Ground-state bootstrap of an anharmonic well in a magnetic field

A spinless particle of unit mass and charge moves in ℝ², with ħ = 1, in a uniform field B = 0.5 across the plane. H = ½(p − A)² + V, with A = ½B(−y, x) and
  V = 2(x² + y²) − 0.5(x² + y²)² − x²y² + 0.1(x² + y²)³ − 3x.
Bound the ground energy E₀ on both sides.

Bounds, including those on V and trial energies, are rounded outwards (lower ones down, upper ones up). Widths and growth factors come from the printed numbers.

Expanded,
  H = 0.5p_x² + 0.5p_y² − 0.25xp_y + 0.25yp_x + 0.1x⁶ + 0.3x⁴y² + 0.3x²y⁴ + 0.1y⁶ − 0.5x⁴ − 2x²y² − 0.5y⁴ + 2.03125x² + 2.03125y² − 3x.
Means are averaged over the symmetry y → −y with complex conjugation. The equations of motion are
  i[H, x] = p_x + 0.25y
  i[H, y] = p_y − 0.25x
  i[H, p_x] = 0.25p_y − 0.6x⁵ − 1.2x³y² − 0.6xy⁴ + 2x³ + 4xy² − 4.0625x + 3
  i[H, p_y] = −0.25p_x − 0.6x⁴y − 1.2x²y³ − 0.6y⁵ + 4x²y + 2y³ − 4.0625y
and stationarity gives
  O = y: ⟨p_y⟩ − 0.25⟨x⟩ = 0
  O = p_x: (20⟨p_y⟩ − 48⟨x⁵⟩ − 96⟨x³y²⟩ − 48⟨xy⁴⟩ + 160⟨x³⟩ + 320⟨xy²⟩ − 325⟨x⟩ + 240)/80 = 0
  O = xy: ⟨xp_y⟩ + ⟨yp_x⟩ − 0.25⟨x²⟩ + 0.25⟨y²⟩ = 0
  O = xp_x: (80⟨p_x²⟩ + 20⟨xp_y⟩ + 20⟨yp_x⟩ − 48⟨x⁶⟩ − 96⟨x⁴y²⟩ − 48⟨x²y⁴⟩ + 160⟨x⁴⟩ + 320⟨x²y²⟩ − 325⟨x²⟩ + 240⟨x⟩)/80 = 0
  O = yp_y: (80⟨p_y²⟩ − 20⟨xp_y⟩ − 20⟨yp_x⟩ − 48⟨x⁴y²⟩ − 96⟨x²y⁴⟩ − 48⟨y⁶⟩ + 320⟨x²y²⟩ + 160⟨y⁴⟩ − 325⟨y²⟩)/80 = 0
No operator lowers the ground energy, so ⟨O†[H, O]⟩ ≥ 0:
  O = x − iy: −⟨xp_y⟩ + ⟨yp_x⟩ + 0.25⟨x²⟩ + 0.25⟨y²⟩ + 1 ≥ 0
  O = p_x + ip_y: (−20⟨p_x²⟩ − 20⟨p_y²⟩ + 48⟨x⁵p_y⟩ − 48⟨x⁴yp_x⟩ + 96⟨x³y²p_y⟩ − 96⟨x²y³p_x⟩ + 48⟨xy⁴p_y⟩ − 48⟨y⁵p_x⟩ − 160⟨x³p_y⟩ + 320⟨x²yp_x⟩ − 320⟨xy²p_y⟩ + 160⟨y³p_x⟩ + 325⟨xp_y⟩ − 325⟨yp_x⟩ − 240⟨p_y⟩ + 144⟨x⁴⟩ + 288⟨x²y²⟩ + 144⟨y⁴⟩ − 400⟨x²⟩ − 400⟨y²⟩ + 325)/80 ≥ 0
  O = p_x − ip_y: (20⟨p_x²⟩ + 20⟨p_y²⟩ − 48⟨x⁵p_y⟩ + 48⟨x⁴yp_x⟩ − 96⟨x³y²p_y⟩ + 96⟨x²y³p_x⟩ − 48⟨xy⁴p_y⟩ + 48⟨y⁵p_x⟩ + 160⟨x³p_y⟩ − 320⟨x²yp_x⟩ + 320⟨xy²p_y⟩ − 160⟨y³p_x⟩ − 325⟨xp_y⟩ + 325⟨yp_x⟩ + 240⟨p_y⟩ + 144⟨x⁴⟩ + 288⟨x²y²⟩ + 144⟨y⁴⟩ − 400⟨x²⟩ − 400⟨y²⟩ + 325)/80 ≥ 0
  O = p_x − ix: (−160⟨p_x²⟩ + 40⟨xp_y⟩ − 40⟨yp_x⟩ − 96⟨x⁶⟩ − 192⟨x⁴y²⟩ − 96⟨x²y⁴⟩ + 560⟨x⁴⟩ + 928⟨x²y²⟩ + 48⟨y⁴⟩ − 1130⟨x²⟩ − 320⟨y²⟩ + 480⟨x⟩ + 405)/160 ≥ 0
  O = p_y − iy: (−160⟨p_y²⟩ + 40⟨xp_y⟩ − 40⟨yp_x⟩ − 96⟨x⁴y²⟩ − 192⟨x²y⁴⟩ − 96⟨y⁶⟩ + 48⟨x⁴⟩ + 928⟨x²y²⟩ + 560⟨y⁴⟩ − 320⟨x²⟩ − 1130⟨y²⟩ + 405)/160 ≥ 0
Products of x and p are Weyl-ordered.

The lowest Landau level and V ≥ −2.155, which a sum of squares proves, give E₀ ≥ −1.905.

By themselves, squares O†O with O above weight 3 add nothing, since their leading terms can't cancel. They count in the rows that impose both ⟨O†O⟩ ≥ 0 and ⟨O†[H, O]⟩ ≥ 0. The weights are 1 for x and y and 3 for each momentum. The table has the least and greatest ⟨H⟩ that the constraints allow, for all O up to a weight, from exactly checked semidefinite duals. The width between them is relative to E₀ − min V ≈ 1.96.

constraints | free moments | lower | upper | width | seconds
squares only | 27 | −0.55 | none | — | 0.03
both, weight 3 | 27 | −0.55 | 1.00 | 0.79 | 0.06
both, weight 4 | 48 | −0.208 | 0.01 | 0.11 | 0.2
both, weight 5 | 76 | −0.1943 | −0.172 | 0.011 | 0.8
both, weight 6 | 106 | −0.190852 | −0.18983 | 5.2×10⁻⁴ | 3
both, weight 7 | 148 | −0.19082054 | −0.1908177 | 1.4×10⁻⁶ | 13

A trial state with 46 oscillator states a mode gives E₀ ≤ −0.19082025. With constraints left out at weight 5, each bound's distance from the opposite end of the best interval, [−0.19082054, −0.19082025], grows by the factor in brackets:

restriction | lower | upper
momenta appear in no product | −0.209 (×5.2) | 0.66 (×45)
no O above weight 3 mixes variables | −0.245 (×16) | 0.16 (×19)
⟨O†[H, O]⟩ ≥ 0 only to weight 4, stationarity kept | −0.1960 (×1.5) | −0.134 (×3.0)
⟨O†O⟩ only to weight 4 | −0.1983 (×2.1) | −0.05 (×7.5)

With ⟨H⟩ at most the trial state's energy, the constraints bound other means, beside uncertified values.

mean of | certified at weight 5 | an optimum with squares only
L = xp_y − yp_x | [0.3483, 0.3580] | 0.40
x² + y² | [2.000, 2.039] | 2.27
x | [1.1321, 1.1407] | 1.13
x² − y² | [1.011, 1.028] | 0.84
(x² + y²)² | [5.60, 5.78] | 7.76

The trial states (x + iy)ᵐ exp(−(x² + y²)/4v) have energies
  m = 0: 0.25/v + 4.0625v − 5v² + 4.8v³ ≤ 1.727 at v = 0.33
  m = 1: 0.5/v − 0.25 + 8.125v − 15v² + 19.2v³ ≤ 3.003 at v = 0.33
At B = 0, weight 5 and a trial state put the ground energy in [−0.2136, −0.2099], so the diamagnetic shift is in [0.01907, 0.02278]. In other fields, at weight 5:

B | E₀ | ⟨xp_y − yp_x⟩
0.25 | [−0.209, −0.186] | [0.1730, 0.1813]
0.75 | [−0.171, −0.149] | [0.525, 0.546]
1 | [−0.138, −0.117] | [0.705, 0.732]